From DQG towards DQG+T1+T2, one inequality at a time: fluoroborane (H₂BF), (4e, 4o)

The model geometry is planar C2v, with these bond lengths in Å: B–F 1.32; each B–H 1.21. Angle: H1–B–H2 124°. H is the Coulomb Hamiltonian of 4 electrons in the 4 natural orbitals of a ¹A₁ CASSCF/def2-SVP solution, with 6 inner orbitals (4 a₁, 2 b₂) kept full. This finite model is defined by its integrals in double precision, and its lower bounds say nothing about the continuum.

Orbitals (C2v labels; main atomic weights; outer means beyond the valence shells):
1 (a₁): σ(B–F); F 2p 76%, B 2p 15%
2 (b₁): F 2pπ
3 (b₁): partly outer F p
4 (a₁): σ*(B–F); B 2p 31%, B 2s 18%, non-valence 32%

The determinant Φ with occupations |2200⟩ lies at −125.2222 hartree. E is H's lowest singlet eigenvalue, in millihartree (mEh) from there, and −E will be called the correlation energy. Starting from the DQG lower bound, how much does each short violated inequality of type T1 or T2 buy?

Energy bounds are rounded outwards (lower ones down, upper ones up). The gaps and percentages that follow come from the printed numbers.

⟨H⟩ is linear in the one- and two-electron density matrices (the moments), so its minimum under conditions that every state obeys is a lower bound, here certified in interval arithmetic. The minimizing moments are called the optimum. With annihilators a, occupations n = a†a and their total N, ⟨B†B⟩ ≥ 0 for any linear combination B of monomials aa (D), a†a† (Q) or a†a (G). For aaa (T1) or a†aa (T2), the three-electron terms cancel in ⟨B†B + BB†⟩ ≥ 0. The moments are spin-invariant, and obey the sum rules ⟨X(N − 4)⟩ = ⟨XS_z⟩ = 0 for X = 1 or a†a.

Full CI (12 ¹A₁ functions) gives a state Ψ with the leading weights |2200⟩ 0.982, |1111⟩ 0.0079, |2020⟩ 0.0052, |0202⟩ 0.0046 and occupations 1.983, 1.981, 0.019, 0.018. Ψ proves E ≤ −53.6131 and is numerically exact, so a lower bound's gap to that is its own slack. DQG gives E ≥ −54.251, a gap of 1.2% of the correlation energy, and DQG+T1+T2 gives E ≥ −53.7112 (0.18%, in 0.09 s). Each step below finds a few monomials that expose a violation in the last optimum, imposes the condition on all their combinations (a small block of its matrix), and minimizes again. Progress is given as a share of the way from DQG to DQG+T1+T2. Moments are uncertified, and those of the DQG optimum include the occupations 1.982, 1.981, 0.019, 0.018.

Step 1. The optimum violates T1 on orbitals 1 [σ(B–F)], 2 [F 2pπ], 3 [partly outer F p] and 4 [σ*(B–F)]. Take B₁ = a₃↓a₂↑a₁↑ and B₂ = a₄↑a₁↓a₁↑ (braces are anticommutators).
rounded mean of | Ψ | DQG
{B₁†, B₁} = n₁↑n₂↑n₃↓ + (1−n₁↑)(1−n₂↑)(1−n₃↓) = 1 − n₁↑ − n₂↑ − n₃↓ + n₁↑n₂↑ + n₁↑n₃↓ + n₂↑n₃↓ | 0.00267 | 0.00261
{B₂†, B₂} = n₁↑n₁↓n₄↑ + (1−n₁↑)(1−n₁↓)(1−n₄↑) | 0.00022 | −0.00009
{B₁†, B₂} = [n₁↑ + (1−n₁↑)]a†₂↑a†₃↓a₄↑a₁↓ = a†₂↑a†₃↓a₄↑a₁↓ | 0.00075 | 0.00097
The last column's −0.00009 for B₂ is already impossible, and the cross term makes it worse. For B = B₁ − 2B₂, ⟨B†B + BB†⟩ = 0.00261 − 4×0.00009 − 4×0.00097 = −0.00163, against 0.00055 in Ψ. Then E ≥ −54.207, up by 0.044, and 8.2% of the way.

Step 2. The optimum violates T1 on orbitals 1 [σ(B–F)], 2 [F 2pπ] and 3 [partly outer F p]. Take B₁ = a₃↓a₂↑a₁↑ and B₂ = a₃↑a₂↑a₁↓.
rounded mean of | Ψ | after step 1
{B₁†, B₁} = n₁↑n₂↑n₃↓ + (1−n₁↑)(1−n₂↑)(1−n₃↓) = 1 − n₁↑ − n₂↑ − n₃↓ + n₁↑n₂↑ + n₁↑n₃↓ + n₂↑n₃↓ | 0.00267 | 0.00255
{B₂†, B₂} = n₁↓n₂↑n₃↑ + (1−n₁↓)(1−n₂↑)(1−n₃↑) | 0.00033 | 0.00037
{B₁†, B₂} = [n₂↑ + (1−n₂↑)]a†₁↑a†₃↓a₃↑a₁↓ = a†₁↑a†₃↓a₃↑a₁↓ | 0.00094 | 0.00114
For B = B₁ − 2B₂, the last column gives ⟨B†B + BB†⟩ = 0.00255 + 4×0.00037 − 4×0.00114 = −0.00053, against 0.00023 in Ψ. Then E ≥ −54.146, up by 0.061, and 19% of the way.

Step 3. The optimum violates T1 on orbitals 1 [σ(B–F)], 2 [F 2pπ], 3 [partly outer F p] and 4 [σ*(B–F)]. Take B₁ = a₃↓a₃↑a₁↑ and B₂ = a₄↑a₃↑a₂↓.
rounded mean of | Ψ | after step 2
{B₁†, B₁} = n₁↑n₃↑n₃↓ + (1−n₁↑)(1−n₃↑)(1−n₃↓) = 1 − n₁↑ − n₃↑ − n₃↓ + n₁↑n₃↑ + n₁↑n₃↓ + n₃↑n₃↓ | 0.00979 | 0.01002
{B₂†, B₂} = n₂↓n₃↑n₄↑ + (1−n₂↓)(1−n₃↑)(1−n₄↑) | 0.00267 | 0.00268
{B₁†, B₂} = [n₃↑ + (1−n₃↑)]a†₁↑a†₃↓a₄↑a₂↓ = a†₁↑a†₃↓a₄↑a₂↓ | −0.00511 | −0.00526
In the last column the cross term's size exceeds the Cauchy–Schwarz limit √(0.01002×0.00268) = 0.00518. For B = B₁ + 2B₂, ⟨B†B + BB†⟩ = 0.01002 + 4×0.00268 − 4×0.00526 = −0.00030, against 0.00003 in Ψ. Then E ≥ −54.096, up by 0.050, and 29% of the way.

Step 4. The optimum violates T1 on orbitals 1 [σ(B–F)], 2 [F 2pπ], 3 [partly outer F p] and 4 [σ*(B–F)]. Take B₁ = a₃↑a₁↓a₁↑, B₂ = a₄↓a₄↑a₂↑, B₃ = a₄↓a₂↑a₁↑ and B₄ = a₃↓a₃↑a₂↑, with {B₁†, B₂} = 0.
rounded mean of | Ψ | after step 3
{B₁†, B₁} = n₁↑n₁↓n₃↑ + (1−n₁↑)(1−n₁↓)(1−n₃↑) = 1 − n₁↑ − n₁↓ − n₃↑ + n₁↑n₁↓ + n₁↑n₃↑ + n₁↓n₃↑ | 0.009778 | 0.009921
{B₂†, B₂} = n₂↑n₄↑n₄↓ + (1−n₂↑)(1−n₄↑)(1−n₄↓) | 0.009778 | 0.009921
{B₃†, B₃} = n₁↑n₂↑n₄↓ + (1−n₁↑)(1−n₂↑)(1−n₄↓) | 0.002685 | 0.002787
{B₄†, B₄} = n₂↑n₃↑n₃↓ + (1−n₂↑)(1−n₃↑)(1−n₃↓) | 0.000217 | 0.000214
{B₁†, B₃} = [n₁↑ + (1−n₁↑)]a†₁↓a†₃↑a₄↓a₂↑ = a†₁↓a†₃↑a₄↓a₂↑ | −0.005114 | −0.005248
{B₁†, B₄} = −[n₃↑ + (1−n₃↑)]a†₁↑a†₁↓a₃↓a₂↑ = −a†₁↑a†₁↓a₃↓a₂↑ | −0.000027 | −0.000024
{B₂†, B₃} = −[n₂↑n₄↓ − (1−n₂↑)(1−n₄↓)]a†₄↑a₁↑ = (1 − n₂↑ − n₄↓)a†₄↑a₁↑ | 0.000188 | 0.000430
{B₂†, B₄} = [n₂↑ + (1−n₂↑)]a†₄↑a†₄↓a₃↓a₃↑ = a†₄↑a†₄↓a₃↓a₃↑ | 0.001444 | 0.001460
{B₃†, B₄} = −[n₂↑ + (1−n₂↑)]a†₁↑a†₄↓a₃↓a₃↑ = −a†₁↑a†₄↓a₃↓a₃↑ | 0.000045 | −0.000004
For B = 2B₁ − B₂ + 4B₃ + 4B₄, the last column gives ⟨B†B + BB†⟩ = 4×0.009921 + 0.009921 + 16×0.002787 + 16×0.000214 − 16×0.005248 − 16×0.000024 − 8×0.000430 − 8×0.001460 − 32×0.000004 = −0.001979, against 0.001450 in Ψ. Then E ≥ −54.093, up by 0.003, and 29% of the way.

Step 5. The optimum violates T1 on orbitals 1 [σ(B–F)], 2 [F 2pπ], 3 [partly outer F p] and 4 [σ*(B–F)]. Take B₁ = a₃↓a₃↑a₁↑ and B₂ = a₄↑a₃↓a₂↑.
rounded mean of | Ψ | after step 4
{B₁†, B₁} = n₁↑n₃↑n₃↓ + (1−n₁↑)(1−n₃↑)(1−n₃↓) = 1 − n₁↑ − n₃↑ − n₃↓ + n₁↑n₃↑ + n₁↑n₃↓ + n₃↑n₃↓ | 0.009788 | 0.009896
{B₂†, B₂} = n₂↑n₃↓n₄↑ + (1−n₂↑)(1−n₃↓)(1−n₄↑) | 0.004880 | 0.005135
{B₁†, B₂} = −[n₃↓ + (1−n₃↓)]a†₁↑a†₃↑a₄↑a₂↑ = −a†₁↑a†₃↑a₄↑a₂↑ | 0.006908 | 0.007150
In the last column the cross term's size exceeds the Cauchy–Schwarz limit √(0.009896×0.005135) = 0.007129. For B = 3B₁ − 4B₂, ⟨B†B + BB†⟩ = 9×0.009896 + 16×0.005135 − 24×0.007150 = −0.000376, against 0.000380 in Ψ. Then E ≥ −54.083, up by 0.010, and 31% of the way.

Step 6. The optimum violates T1 on orbitals 1 [σ(B–F)], 2 [F 2pπ], 3 [partly outer F p] and 4 [σ*(B–F)]. Take B₁ = a₄↑a₃↓a₃↑, B₂ = a₃↑a₂↓a₁↑ and B₃ = a₄↑a₁↓a₁↑.
rounded mean of | Ψ | after step 5
{B₁†, B₁} = n₃↑n₃↓n₄↑ + (1−n₃↑)(1−n₃↓)(1−n₄↑) = 1 − n₃↑ − n₃↓ − n₄↑ + n₃↑n₃↓ + n₃↑n₄↑ + n₃↓n₄↑ | 0.982111 | 0.981616
{B₂†, B₂} = n₁↑n₂↓n₃↑ + (1−n₁↑)(1−n₂↓)(1−n₃↑) | 0.004880 | 0.005049
{B₃†, B₃} = n₁↑n₁↓n₄↑ + (1−n₁↑)(1−n₁↓)(1−n₄↑) | 0.000217 | 0.000211
{B₁†, B₂} = [n₃↑ + (1−n₃↑)]a†₃↓a†₄↑a₂↓a₁↑ = a†₃↓a†₄↑a₂↓a₁↑ | 0.049395 | 0.050456
{B₁†, B₃} = [n₄↑ + (1−n₄↑)]a†₃↑a†₃↓a₁↓a₁↑ = a†₃↑a†₃↓a₁↓a₁↑ | −0.008793 | −0.007354
{B₂†, B₃} = [n₁↑ + (1−n₁↑)]a†₂↓a†₃↑a₄↑a₁↓ = a†₂↓a†₃↑a₄↑a₁↓ | −0.001016 | −0.001033
For B = B₁ − 30B₂ − 112B₃, the last column gives ⟨B†B + BB†⟩ = 0.981616 + 900×0.005049 + 12544×0.000211 − 60×0.050456 + 224×0.007354 − 6720×0.001033 = −0.149324, against 0.274571 in Ψ. Then E ≥ −54.071, up by 0.012, and 33% of the way.

Step 7. The optimum violates T1 on orbitals 1 [σ(B–F)], 2 [F 2pπ], 3 [partly outer F p] and 4 [σ*(B–F)]. Take B₁ = a₄↓a₄↑a₂↑, B₂ = a₄↓a₂↑a₁↑, B₃ = a₄↑a₃↑a₁↓ and B₄ = a₃↑a₂↓a₂↑, with {B₂†, B₃} = 0.
rounded mean of | Ψ | after step 6
{B₁†, B₁} = n₂↑n₄↑n₄↓ + (1−n₂↑)(1−n₄↑)(1−n₄↓) = 1 − n₂↑ − n₄↑ − n₄↓ + n₂↑n₄↑ + n₂↑n₄↓ + n₄↑n₄↓ | 0.009778 | 0.009985
{B₂†, B₂} = n₁↑n₂↑n₄↓ + (1−n₁↑)(1−n₂↑)(1−n₄↓) | 0.002685 | 0.002816
{B₃†, B₃} = n₁↓n₃↑n₄↑ + (1−n₁↓)(1−n₃↑)(1−n₄↑) | 0.002685 | 0.002809
{B₄†, B₄} = n₂↑n₂↓n₃↑ + (1−n₂↑)(1−n₂↓)(1−n₃↑) | 0.000217 | 0.000216
{B₁†, B₂} = −[n₂↑n₄↓ − (1−n₂↑)(1−n₄↓)]a†₄↑a₁↑ = (1 − n₂↑ − n₄↓)a†₄↑a₁↑ | 0.000188 | 0.000325
{B₁†, B₃} = −[n₄↑ + (1−n₄↑)]a†₂↑a†₄↓a₃↑a₁↓ = −a†₂↑a†₄↓a₃↑a₁↓ | 0.005114 | 0.005293
{B₁†, B₄} = [n₂↑ + (1−n₂↑)]a†₄↑a†₄↓a₃↑a₂↓ = a†₄↑a†₄↓a₃↑a₂↓ | 0.000017 | 0.000070
{B₂†, B₄} = −[n₂↑ + (1−n₂↑)]a†₁↑a†₄↓a₃↑a₂↓ = −a†₁↑a†₄↓a₃↑a₂↓ | −0.000751 | −0.000787
{B₃†, B₄} = −[n₃↑ + (1−n₃↑)]a†₁↓a†₄↑a₂↓a₂↑ = −a†₁↓a†₄↑a₂↓a₂↑ | 0.000030 | 0.000054
For B = 3B₁ − 2B₂ − 5B₃ − 6B₄, the last column gives ⟨B†B + BB†⟩ = 9×0.009985 + 4×0.002816 + 25×0.002809 + 36×0.000216 − 12×0.000325 − 30×0.005293 − 36×0.000070 − 24×0.000787 + 60×0.000054 = −0.001728, against 0.001167 in Ψ. Then E ≥ −54.068, up by 0.003, and 34% of the way.

Step 8. The optimum violates T1 on orbitals 1 [σ(B–F)], 2 [F 2pπ], 3 [partly outer F p] and 4 [σ*(B–F)]. Take B₁ = a₄↓a₂↑a₁↑, B₂ = a₄↑a₃↑a₁↓, B₃ = a₄↑a₃↓a₁↑ and B₄ = a₄↑a₂↓a₁↑, with {B₁†, B₂} = 0.
rounded mean of | Ψ | after step 7
{B₁†, B₁} = n₁↑n₂↑n₄↓ + (1−n₁↑)(1−n₂↑)(1−n₄↓) = 1 − n₁↑ − n₂↑ − n₄↓ + n₁↑n₂↑ + n₁↑n₄↓ + n₂↑n₄↓ | 0.002685 | 0.002810
{B₂†, B₂} = n₁↓n₃↑n₄↑ + (1−n₁↓)(1−n₃↑)(1−n₄↑) | 0.002685 | 0.002809
{B₃†, B₃} = n₁↑n₃↓n₄↑ + (1−n₁↑)(1−n₃↓)(1−n₄↑) | 0.000330 | 0.000329
{B₄†, B₄} = n₁↑n₂↓n₄↑ + (1−n₁↑)(1−n₂↓)(1−n₄↑) | 0.000330 | 0.000329
{B₁†, B₃} = [n₁↑ + (1−n₁↑)]a†₂↑a†₄↓a₄↑a₃↓ = a†₂↑a†₄↓a₄↑a₃↓ | 0.000047 | 0.000082
{B₁†, B₄} = [n₁↑ + (1−n₁↑)]a†₂↑a†₄↓a₄↑a₂↓ = a†₂↑a†₄↓a₄↑a₂↓ | 0.000938 | 0.000956
{B₂†, B₃} = [n₄↑ + (1−n₄↑)]a†₁↓a†₃↑a₃↓a₁↑ = a†₁↓a†₃↑a₃↓a₁↑ | 0.000938 | 0.000957
{B₂†, B₄} = [n₄↑ + (1−n₄↑)]a†₁↓a†₃↑a₂↓a₁↑ = a†₁↓a†₃↑a₂↓a₁↑ | −0.000047 | −0.000104
{B₃†, B₄} = [n₁↑n₄↑ − (1−n₁↑)(1−n₄↑)]a†₃↓a₂↓ = −(1 − n₁↑ − n₄↑)a†₃↓a₂↓ | 0.000000 | 0.000022
For B = B₁ − B₂ + 3B₃ − 3B₄, the last column gives ⟨B†B + BB†⟩ = 0.002810 + 0.002809 + 9×0.000329 + 9×0.000329 + 6×0.000082 − 6×0.000956 − 6×0.000957 − 6×0.000104 − 18×0.000022 = −0.000465, against 0.000054 in Ψ. Then E ≥ −54.066, up by 0.002, and 34% of the way.

Some later steps, taken in the same way:
step | type | the block's lowest eigenvalue | E ≥ | of the way | gap over −E
10 | T1 | −0.000015 | −54.064 | 35% | 0.84%
15 | T1 | −0.000008 | −54.059 | 36% | 0.83%
19 | T1 | −0.000002 | −54.056 | 36% | 0.83%

At step 10, withdrawing the block of step 1, 2, 3, 4, 5, 6, 7 or 8 would cost under 0.001, under 0.001, under 0.001, under 0.001, 0.001, 0.014, 0.002 or 0.003 mEh. After step 19 the search finds nothing more to add. After step 19, the whole matrices still have an eigenvalue of −0.00001 in T1 and −0.00019 in T2.